Error bounds on the inverse-distance sum at H in H₂Se⁺

H₂Se⁺ lies in the yz plane, with z pointing from Se along the bisector of its two equal bonds. It has Se–H = 1.49 Å and ∠HSeH = 92°. Ĥ is the Coulomb Hamiltonian of 7 electrons (28 more are frozen) in 6 orbitals: 8a₁² 4b₂² 9a₁² 4b₁¹ of Hartree–Fock (ROHF) in cc-pVDZ, and the 2 virtual combinations closest to the STO-3G space. Its rounded integrals define a finite-basis problem, not the continuum one. Energies are in mEh, with totals counted from E(ROHF) = −2400.645 Eh. The spin-averaged Fock levels are 8a₁ −1240 (80% on Se), 4b₂ −851 (53% on Se), 9a₁ −779 (78% on Se), 4b₁ −510 (100% on Se), 5b₂ −11 (53% on H) and 10a₁ 76 (59% on H). Percentages are uncertified weights of orbitals on sets of like atoms and, below, of vectors in excitations i → a of the ROHF determinant (only the largest are listed).

ψ is the lowest of 49 ²B₁ states (in C₂v), and A is the inverse-distance sum at H, Σ1/r over the active electrons, with r measured from the H nucleus, averaged over the 2 such atoms (in a₀⁻¹). Operators are projected on these states. Enclose ⟨A⟩ in ψ from the means E, a and standard deviations σ, Δ of Ĥ, A in trial states φ: Ritz vectors in the Hartree–Fock determinant's Krylov spaces. A sharp floor under the second level may be used. Bounds are rounded outwards. Widths are taken from the printed bounds; other table entries, intermediate steps and diagnostics use unrounded values.

As an exception, ratios quoted in the text come from the printed numbers. Bounds on sin θ and the margin after ± are rounded up, and the worst-case cos θ down.

The one-electron matrix of A has the rounded eigenvalues 0.268, 0.312, 0.354, 0.431, 0.749, 0.763. Filling the unrounded ones from either end with 4 up spins and 3 down spins gives A₋ = 2.29 ≤ A ≤ A₊ = 4.24. Shell by shell, ROHF gives 2×0.4339 (8a₁) + 2×0.5445 (4b₂) + 2×0.3978 (9a₁) + 0.3119 (4b₁) ≈ 3.064. The determinant's Δ² = 2×0.197² (4b₂ → 5b₂) + 2×0.149² (9a₁ → 10a₁) + 2×0.0866² (8a₁ → 10a₁) ≈ 0.37², and its σ² = 205² is 25% 4b₂ 9a₁ → 5b₂ 10a₁, 19% 4b₂² → 5b₂² and 10% 4b₂² → 10a₁². The second ²B₁ level (71% 4b₂ → 5b₂), rounded down, is β = 380. A verified Cholesky factorization of Ĥ − β plus a rank-one term proves that only ψ lies below it (this step needs the whole matrix, and is not timed below).

Write ψ = φ cos θ + χ sin θ, with χ ⊥ φ. Any admixture of levels above β adds to the spread of φ's energy, so (Temple, Eckart) tan θ ≤ σ/(β − E), which for Krylov 2 is 68.08/(380 + 33.7): at worst, sin θ = 0.1624 and cos θ = 0.9867. If B ⪰ 0 has mean b in φ, Cauchy–Schwarz gives ⟨B⟩ ≥ ⟨ψ|B|φ⟩²/b ≥ (b cos θ − Δ sin θ)²/b for a positive bracket (Weinhold). Here a = 3.068 and Δ = 0.3253. For B = A − 2.29 the bracket is 0.778×0.9867 − 0.3253×0.1624 = 0.715, so ⟨A⟩ ≥ 2.29 + 0.715²/0.778 ≈ 2.94. For B = 4.24 − A the bracket is 1.172×0.9867 − 0.3253×0.1624 = 1.104, so ⟨A⟩ ≤ 4.24 − 1.104²/1.172 ≈ 3.21. Without Δ, the bound a ± (A₊ − A₋) sin θ = 3.068 ± 0.317 is 2.3 times as wide.

The same steps for each trial state, with the milliseconds taken to find it, give:
φ | dimension | ms | E | σ | a | Δ | sin θ ≤ | lower | upper
ROHF | 1 | <0.1 | 0.0 | 205 | 3.064 | 0.371 | 0.476 | 2.61 | 3.62
Krylov 2 | 2 | 0.1 | −33.7 | 68.1 | 3.068 | 0.325 | 0.163 | 2.94 | 3.21
Krylov 4 | 4 | 0.2 | −36.7 | 15.2 | 3.075 | 0.321 | 0.0364 | 3.050 | 3.100
Krylov 6 | 6 | 0.2 | −36.9 | 3.51 | 3.079 | 0.322 | 0.00841 | 3.073 | 3.085
Krylov 8 | 8 | 0.3 | −36.9 | 0.700 | 3.0784 | 0.322 | 0.00168 | 3.0773 | 3.0795
Krylov 12 | 12 | 0.3 | −36.9 | 0.0238 | 3.078069 | 0.322 | 5.72×10⁻⁵ | 3.078032 | 3.078106

The ROHF value, 3.0643628, is first excluded by Krylov 6, and Krylov 12 proves that correlation in this space raises ⟨A⟩ by 0.013669 to 0.013744 a₀⁻¹. The width at Krylov 12 is 0.54% of 0.0137, the distance from ROHF's 3.0644 to the uncertified true 3.0781.

Diagonalization (uncertified) gives E₀ = −36.94 and ⟨A⟩ = 3.0780770, and locates the slack. For some of the trial states, the table compares the bound on sin θ that an exact E₀ would allow with the true value, and then shows what the error χ is made of and how much it changes ⟨A⟩:
φ | E − E₀ | Eckart's √((E − E₀)/(β − E₀)) | true sin θ | χ | unsigned cosine of χ and (A − a)φ | linear term, sin 2θ ⟨χ, Aφ⟩ | ⟨A⟩ − a
Krylov 2 | 3.3 | 0.089 | 0.059 | 53% singles | 0.24 | 0.0092 | 0.0096
Krylov 4 | 0.26 | 0.025 | 0.022 | 92% singles | 0.21 | 0.0030 | 0.0030
Krylov 6 | 0.010 | 0.0051 | 0.0037 | 72% singles | 0.35 | −0.00084 | −0.00084
Krylov 8 | 0.00045 | 0.0011 | 0.00078 | 83% singles | 0.62 | −0.00031 | −0.00031

At Krylov 4, the bound on sin θ is 1.7 times the truth: it allows for an error only 417 above E₀, while the root-mean-square excitation is 692.

With Krylov 12's sin θ ≤ 5.72×10⁻⁵, other observables are bounded too:
observable | range | ROHF | a | Δ | lower | upper
number of promoted electrons, the total occupation of the orbitals that ROHF leaves empty | [0, 4] | 0 | 0.064837 | 0.350 | 0.064796 | 0.064877
spatial extent, Σr² over the 7 active electrons, about the centre of nuclear charge (in a₀²) | [31.1, 57.1] | 40.0514 | 40.2735 | 5.04 | 40.2729 | 40.2741

Varying Se–H, with new orbitals, Krylov 12 gives:
Se–H | β − E | σ | sin θ ≤ | range | a | Δ | lower | upper
1.30 Å | 537 | 0.0103 | 1.93×10⁻⁵ | [2.52, 4.56] | 3.421322 | 0.339 | 3.421308 | 3.421335
1.49 Å | 417 | 0.0238 | 5.72×10⁻⁵ | [2.29, 4.24] | 3.078069 | 0.322 | 3.078032 | 3.078106
1.70 Å | 305 | 0.0573 | 0.000188 | [2.06, 3.95] | 2.76847 | 0.306 | 2.76835 | 2.76859
2.00 Å | 193 | 0.223 | 0.00116 | [1.79, 3.63] | 2.4377 | 0.285 | 2.4370 | 2.4384
2.40 Å | 111 | 1.11 | 0.00999 | [1.51, 3.33] | 2.164 | 0.262 | 2.158 | 2.170

So ⟨A⟩ falls at each step from 1.30 Å to 2.40 Å.